The magnetization curve of the spin-(3/2, 1) XXZ sawtooth chain with single-ion anisotropy

Each cell n ∈ ℤ has spins aₙ and bₙ of lengths 3/2 and 1 (ħ = 1), and

H = H₀ − h Sᶻ_total, with H₀ = Σₙ [−(aˣₙbˣₙ + aʸₙbʸₙ) − (bˣₙaˣₙ₊₁ + bʸₙaʸₙ₊₁) − 0.5 (aᶻₙbᶻₙ + bᶻₙaᶻₙ₊₁) + aˣₙaˣₙ₊₁ + aʸₙaʸₙ₊₁ + 0.5 aᶻₙaᶻₙ₊₁ + 0.25 [(aᶻₙ)² + (bᶻₙ)²]].

Bound M, the ground state's Sᶻ per cell, for h ≥ 0.

Bounds on energies, M and h are rounded outwards (lower ones down, upper ones up). Widths come from the printed bounds.

Let e(h) be the ground-state energy per cell. At h = 2.8, the translates of

K = −(aˣ₁bˣ₁ + aʸ₁bʸ₁) − (bˣ₁aˣ₂ + bʸ₁aʸ₂) − 0.5 aᶻ₁bᶻ₁ − 0.5 bᶻ₁aᶻ₂ + aˣ₁aˣ₂ + aʸ₁aʸ₂ + 0.5 aᶻ₁aᶻ₂ + 0.125 (aᶻ₁)² + 0.125 (aᶻ₂)² + 0.25 (bᶻ₁)² − 1.4 aᶻ₁ − 1.4 aᶻ₂ − 2.8 bᶻ₁

add up to H. The lowest sectors of K begin at −5.593 for total Sᶻ = 1 (9 states), −6.846 for 2 (6), −7.1625 for 3 (3) and −6.5625 for 4 (1). So e(2.8) ≥ −7.1625.

Below, L ≤ e comes in the same way from clusters of up to five spins, with the best added operator that cancels between translates. These are separate certificates, which are not printed, and L(2.8) = −6.973 improves on the bound from K. A matrix-product state with ⟨H₀⟩ ≤ ε and magnetization m (both rounded safely) gives e ≤ U = ε − hm, rounded up. Reversing all spins shows that M ≥ 0 for h > 0. A ground state at h is a trial state at h′, so (h′ − h)M ≤ U(h) − L(h′), and the best h′ on each side gives the last column. A cluster certificate proves M = 2.5 for h > 4.001.

h | ε | m | U | L | proved M
0 | −2.7531 | 0 | −2.7531 | −2.849 | within ±0.72
0.4 | −2.4288 | 1.2236 | −2.9182 | −3.038 | 0.17 to 1.56
0.8 | −2.3258 | 1.3993 | −3.4452 | −3.574 | 1.01 to 1.68
1.2 | −2.1884 | 1.5373 | −4.0331 | −4.168 | 1.24 to 1.83
1.6 | −2.0102 | 1.6647 | −4.6737 | −4.788 | 1.37 to 1.92
2 | −1.7882 | 1.7881 | −5.3644 | −5.496 | 1.49 to 2.02
2.4 | −1.5193 | 1.9103 | −6.104 | −6.229 | 1.64 to 2.16
2.8 | −1.2015 | 2.0325 | −6.8925 | −6.973 | 1.75 to 2.23
3.2 | −0.833 | 2.1553 | −7.7299 | −7.83 | 1.89 to 2.30
3.6 | −0.4004 | 2.2825 | −8.6174 | −8.696 | 2.05 to 2.37
4 | 0.43751 | 2.5 | −9.56249 | −9.56251 | 2.16 to 2.5
4.4 | 0.4375 | 2.5 | −10.5625 | −10.5625 | 2.5

The trial magnetization rises at every step of this grid until it saturates.

At h = 2, the rows 1.2 and 2.8 give (−4.168 + 5.3644)/0.8 ≤ M ≤ (−5.3644 + 6.973)/0.8. That interval depends on the cluster (a run of sites in the order a₁, b₁, a₂, …) as follows.

best of up to three clusters of each length, by the sum of both L | L(1.2) | L(2.8) | M(2) | width, as a part of saturation | time
a₁b₁a₂ | −4.448 | −7.1625 | 1.14 to 2.25 | 44% | 0.2 s
a₁…b₂ | −4.445 | −7.163 | 1.14 to 2.25 | 44% | 0.4 s
first table (up to 5 spins) | −4.168 | −6.973 | 1.49 to 2.02 | 21% | 2 s

The rounded table can't prove an exactly flat plateau, but it limits how wide one can be. A state of magnetization M has ⟨H₀⟩ ≥ L + hM for every row of the first table. To be a ground state it must lie at or below every trial energy, which is possible only between the fields listed here for chosen values of M.

M | ⟨H₀⟩ ≥ | lowest h | highest h
1/2 | −2.838 | 0 | (−2.4288 + 2.838)/(1.2236 − 0.5) ≤ 0.57
3/2 | −2.368 | (−2.368 + 2.7531)/1.5 ≥ 0.25 | (−1.7882 + 2.368)/(1.7881 − 1.5) ≤ 2.02